A ring of 18 squares around 1/2 of a flux quantum

A B C D E F
G H ○ ○ ○ I
J K ○ L M N
O P Q R · ·

A flux f = 1/2 threads the hole ○, and the lettered unit squares are field-free, with Neumann walls. Bound the lowest eigenvalue λ₁ of the continuum magnetic Laplacian.

Bounds, including those on the difference between two levels, are rounded outwards (lower ones down, upper ones up). Gaps and that difference come from the printed bounds.

For an upper bound, let ψ have constant modulus, and let its phase change only across the strips from the hole to the outside: C, D, E, I, M and Q of length 1; GH, JK and LR of length 2; LMN of length 3. They cross at right angles in L and M, and add like resistors, to Σ1/length = 47/6, so λ₁ ≤ π²/(18×47/6) ≤ 0.0700.

From below, split ψ into its means on the squares and a remainder, which costs at least π². That gives 1/λ₁ ≤ 1/a + 1/π², where a is the lowest level of the squares' graph Laplacian, with the phase π on PQ. Less 0.0321, that matrix has these Gaussian pivots:

square | neighbours | diagonal | pivot
A | B G | 1.9679 | 1.968
B | A C H | 2.9679 | 2.460
C | B D | 1.9679 | 1.561
D | C E | 1.9679 | 1.327
E | D F | 1.9679 | 1.215
F | E I | 1.9679 | 1.145
G | A H J | 2.9679 | 2.300
H | B G K | 2.9679 | 1.599
I | F N | 1.9679 | 1.071
J | G K O | 2.9679 | 2.320
K | H J P | 2.9679 | 1.525
L | M R | 1.9679 | 1.968
M | L N | 1.9679 | 1.460
N | I M | 1.9679 | 0.329
O | J P | 1.9679 | 1.279
P | K O Q | 2.9679 | 0.706
Q | P R | 1.9679 | 0.551
R | L Q | 1.9679 | 0.00061

All 18 are positive, so a > 0.0321 and λ₁ ≥ 0.0319. On Crouzeix–Raviart triangles of diameter h:

h | edges | Liu's bound | linear Ritz | gap/Ritz | time
1 | 123 | 0.0360 | 0.0443 | 19% | 20 ms
1/2 | 462 | 0.0380 | 0.0414 | 8.2% | 40 ms
1/4 | 1788 | 0.0389 | 0.0403 | 3.5% | 70 ms
1/8 | 7032 | 0.03926 | 0.03979 | 1.3% | 0.2 s

Given Liu's bound on a higher level, Lehmann–Goerisch with quartic elements encloses two.

f | graph bound | given | λ₁ | λ₂ | strips' bound
1/12 | 0.00117 | λ₃ ≥ 0.282 | 0.001435 to 0.001436 | 0.1625 to 0.1626 | π²/5076 ≤ 0.00195
1/6 | 0.00469 | λ₃ ≥ 0.309 | 0.005711 to 0.005713 | 0.1421 to 0.1422 | π²/1269 ≤ 0.00778
1/4 | 0.0103 | λ₃ ≥ 0.343 | 0.01272 to 0.01273 | 0.1193 to 0.1194 | π²/564 ≤ 0.0175
1/3 | 0.0181 | λ₃ ≥ 0.379 | 0.02216 to 0.02217 | 0.09751 to 0.09752 | 4π²/1269 ≤ 0.0312
5/12 | 0.0268 | λ₃ ≥ 0.412 | 0.03294 to 0.03295 | 0.07902 to 0.07903 | 25π²/5076 ≤ 0.0487
1/2 | 0.0319 | λ₃ ≥ 0.428 | 0.03951 to 0.03953 | 0.06984 to 0.06985 | π²/141 ≤ 0.0700

At f = 1/2 they avoid crossing by 0.0303 to 0.0304, and the lower quartic state has these probabilities, in percent and uncertified:

 9.2  8.1  5.7  3.1  1.2  0.3
 9.5  9.0    ○    ○    ○ <0.1
 9.6  9.2    ○  3.3  1.6  0.5
 9.6  8.7  6.7  4.7    ·    ·